Masses 1, 1, 10 and 10 with charges 2, 2, 1 and 2 in a 3D trap, at coupling 0.2

In the 3D continuum (ħ = 1), with no exchange symmetry imposed,
H = p₁²/2 + p₂²/2 + p₃²/20 + p₄²/20 + r₁² + r₂² + r₃²/2 + r₄² + 0.8/r₁₂ + 0.4/r₁₃ + 0.8/r₁₄ + 0.4/r₂₃ + 0.8/r₂₄ + 0.4/r₃₄.
Bound the lowest energy E.

Final and intermediate bounds are rounded outwards (lower ones down, upper ones up), with their coefficients rounded in the safe direction. Gaps come from the printed bounds.

1. No repulsion. Dropping the positive repulsion leaves independent oscillators, so E ≥ (3/2)(√2 + √2 + √10/10 + √5/5) ≥ 5.387.

2. Tangents. By convexity in r², g/r ≥ 3g/(2d) − gr²/(2d³):
d = 1.7: 0.8/r₁₂ ≥ 0.7058 − 0.163r₁₂²/2
d = 1.4: 0.4/r₁₃ ≥ 0.4285 − 0.146r₁₃²/2
d = 1.4: 0.8/r₁₄ ≥ 0.8571 − 0.292r₁₄²/2
d = 1.4: 0.4/r₂₃ ≥ 0.4285 − 0.146r₂₃²/2
d = 1.4: 0.8/r₂₄ ≥ 0.8571 − 0.292r₂₄²/2
d = 1.2: 0.4/r₃₄ ≥ 0.5 − 0.232r₃₄²/2
The potential is then at least 3.777 + Σ Kᵢⱼrᵢ·rⱼ/2, with K = [1.399, 0.163, 0.146, 0.292; 0.163, 1.399, 0.146, 0.292; 0.146, 0.146, 0.476, 0.232; 0.292, 0.292, 0.232, 1.184].

3. A sum of squares. For symmetric B and the mass matrix M, Σ ‖(∇ⱼ + (Br)ⱼ)ψ‖²/(2mⱼ) ≥ 0 says that the kinetic energy plus r·BM⁻¹Br/2 is at least (3/2)Σ Bᵢᵢ/mᵢ. B = [1.17, 0.07, 0.1, 0.18; 0.07, 1.17, 0.1, 0.18; 0.1, 0.1, 2.07, 0.37; 0.18, 0.18, 0.37, 3.3] leaves
K − BM⁻¹B = [0.02096, −0.00504, −0.00536, 0.0057; −0.00504, 0.02096, −0.00536, 0.0057; −0.00536, −0.00536, 0.01382, −0.00269; 0.0057, 0.0057, −0.00269, 0.01651],
which is diagonally dominant, hence nonnegative. Dropping it, E ≥ 3.777 + (3/2)(1.17 + 1.17 + 2.07/10 + 3.3/10) ≥ 8.092.

4. A Gaussian trial state. In exp(−r·Cr/20), ⟨pᵢ²⟩ = 0.15Cᵢᵢ, and each Cartesian component has the covariance 5C⁻¹. A component of rᵢⱼ has the variance σ² = 5(C⁻¹ᵢᵢ + C⁻¹ⱼⱼ − 2C⁻¹ᵢⱼ), and ⟨1/rᵢⱼ⟩ = √(2/π)/σ. Take C = [11, 1, 1, 2; 1, 11, 1, 2; 1, 1, 19, 5; 2, 2, 5, 30], whose leading minors are 11, 120, 2260, 63680, with C⁻¹ = [5909, −459, −200, −330; −459, 5909, −200, −330; −200, −200, 3520, −560; −330, −330, −560, 2260]/63680.
Kinetic energy: 0.075(11 + 11 + 19/10 + 30/10) = 2.0175
Trap: (15/2)(2·5909 + 2·5909 + 3520 + 2·2260)/63680 ≤ 3.7307
Repulsion: √(25472/π)·(0.8/√12736 + 0.4/√9829 + 0.8/√8829 + 0.4/√9829 + 0.8/√8829 + 0.4/√6900) ≤ 3.3318
So E ≤ 2.0175 + 3.7307 + 3.3318 = 9.08.

Result: 8.092 ≤ E ≤ 9.08. The gap is 26.8% of the trial energy's rise above step 1, 3.693.

Second case. With no exchange symmetry imposed,
H = p₁²/2 + p₂²/2 + p₃²/20 + p₄²/20 + r₁² + r₂² + r₃²/2 + r₄² + 2/r₁₂ + 1/r₁₃ + 2/r₁₄ + 1/r₂₃ + 2/r₂₄ + 1/r₃₄.

1. No repulsion. Dropping the positive repulsion leaves independent oscillators, so E ≥ (3/2)(√2 + √2 + √10/10 + √5/5) ≥ 5.38.

2. Tangents. By convexity in r², g/r ≥ 3g/(2d) − gr²/(2d³):
d = 1.9: 2/r₁₂ ≥ 1.578 − 0.292r₁₂²/2
d = 1.7: 1/r₁₃ ≥ 0.882 − 0.204r₁₃²/2
d = 1.6: 2/r₁₄ ≥ 1.875 − 0.489r₁₄²/2
d = 1.7: 1/r₂₃ ≥ 0.882 − 0.204r₂₃²/2
d = 1.6: 2/r₂₄ ≥ 1.875 − 0.489r₂₄²/2
d = 1.5: 1/r₃₄ ≥ 1 − 0.297r₃₄²/2
The potential is then at least 8.092 + Σ Kᵢⱼrᵢ·rⱼ/2, with K = [1.015, 0.292, 0.204, 0.489; 0.292, 1.015, 0.204, 0.489; 0.204, 0.204, 0.295, 0.297; 0.489, 0.489, 0.297, 0.725].

3. A sum of squares. B = [0.98, 0.14, 0.15, 0.36; 0.14, 0.98, 0.15, 0.36; 0.15, 0.15, 1.43, 0.55; 0.36, 0.36, 0.55, 2.03] leaves
K − BM⁻¹B = [0.01979, 0.00239, −0.00525, 0.00447; 0.00239, 0.01979, −0.00525, 0.00447; −0.00525, −0.00525, 0.01526, −0.0013; 0.00447, 0.00447, −0.0013, 0.02346],
which is diagonally dominant, hence nonnegative. Dropping it, E ≥ 8.092 + (3/2)(0.98 + 0.98 + 1.43/10 + 2.03/10) ≥ 11.55.

4. A Gaussian trial state. Take C = [9, 2, 2, 4; 2, 9, 2, 4; 2, 2, 13, 5; 4, 4, 5, 21], whose leading minors are 9, 77, 945, 16128, with C⁻¹ = [2020, −284, −154, −294; −284, 2020, −154, −294; −154, −154, 1393, −273; −294, −294, −273, 945]/16128.
Kinetic energy: 0.075(9 + 9 + 13/10 + 21/10) = 1.605
Trap: (15/2)(2·2020 + 2·2020 + 1393 + 2·945)/16128 ≤ 5.285
Repulsion: √(6451.2/π)·(2/√4608 + 1/√3721 + 2/√3553 + 1/√3721 + 2/√3553 + 1/√2884) ≤ 6.706
So E ≤ 1.605 + 5.285 + 6.706 ≤ 13.60.

Result: 11.55 ≤ E ≤ 13.60. The gap is 24.9% of the trial energy's rise above step 1, 8.22.

Third case. With no exchange symmetry imposed,
H = p₁²/2 + p₂²/2 + p₃²/20 + p₄²/20 + r₁² + r₂² + r₃²/2 + r₄² + 4/r₁₂ + 2/r₁₃ + 4/r₁₄ + 2/r₂₃ + 4/r₂₄ + 2/r₃₄.

1. No repulsion. As in the last case.

2. Tangents. By convexity in r², g/r ≥ 3g/(2d) − gr²/(2d³):
d = 2.1: 4/r₁₂ ≥ 2.857 − 0.432r₁₂²/2
d = 2.01: 2/r₁₃ ≥ 1.492 − 0.247r₁₃²/2
d = 2: 4/r₁₄ ≥ 3 − 0.5r₁₄²/2
d = 2: 2/r₂₃ ≥ 1.5 − 0.25r₂₃²/2
d = 2: 4/r₂₄ ≥ 3 − 0.5r₂₄²/2
d = 2: 2/r₃₄ ≥ 1.5 − 0.25r₃₄²/2
The potential is then at least 13.349 + Σ Kᵢⱼrᵢ·rⱼ/2, with K = [0.821, 0.432, 0.247, 0.5; 0.432, 0.818, 0.25, 0.5; 0.247, 0.25, 0.253, 0.25; 0.5, 0.5, 0.25, 0.75].

3. A sum of squares. B = [0.85, 0.24, 0.19, 0.38; 0.24, 0.85, 0.2, 0.38; 0.19, 0.2, 1.24, 0.31; 0.38, 0.38, 0.31, 2.1] leaves
K − BM⁻¹B = [0.02285, 0.00576, 0.00216, 0.00011; 0.00576, 0.01946, −0.00218, −0.0002; 0.00216, −0.00218, 0.01353, −0.00174; 0.00011, −0.0002, −0.00174, 0.01059],
which is diagonally dominant, hence nonnegative. Dropping it, E ≥ 13.349 + (3/2)(0.85 + 0.85 + 1.24/10 + 2.1/10) = 16.4.

4. A Gaussian trial state. Take C = [8, 2, 1, 5; 2, 8, 3, 4; 1, 3, 11, 2; 5, 4, 2, 15], whose leading minors are 8, 60, 592, 6425, with C⁻¹ = [1025, −95, −10, −315; −95, 1018, −231, −209; −10, −231, 652, −22; −315, −209, −22, 592]/6425.
Kinetic energy: 0.075(8 + 8 + 11/10 + 15/10) = 1.395
Trap: (15/2)(2·1025 + 2·1018 + 652 + 2·592)/6425 ≤ 6.913
Repulsion: √(2570/π)·(4/√2233 + 2/√1697 + 4/√2247 + 2/√2132 + 4/√2028 + 2/√1288) ≤ 11.597
So E ≤ 1.395 + 6.913 + 11.597 ≤ 19.91.

Result: 16.4 ≤ E ≤ 19.91. The gap is 24.2% of the trial energy's rise above step 1, 14.53.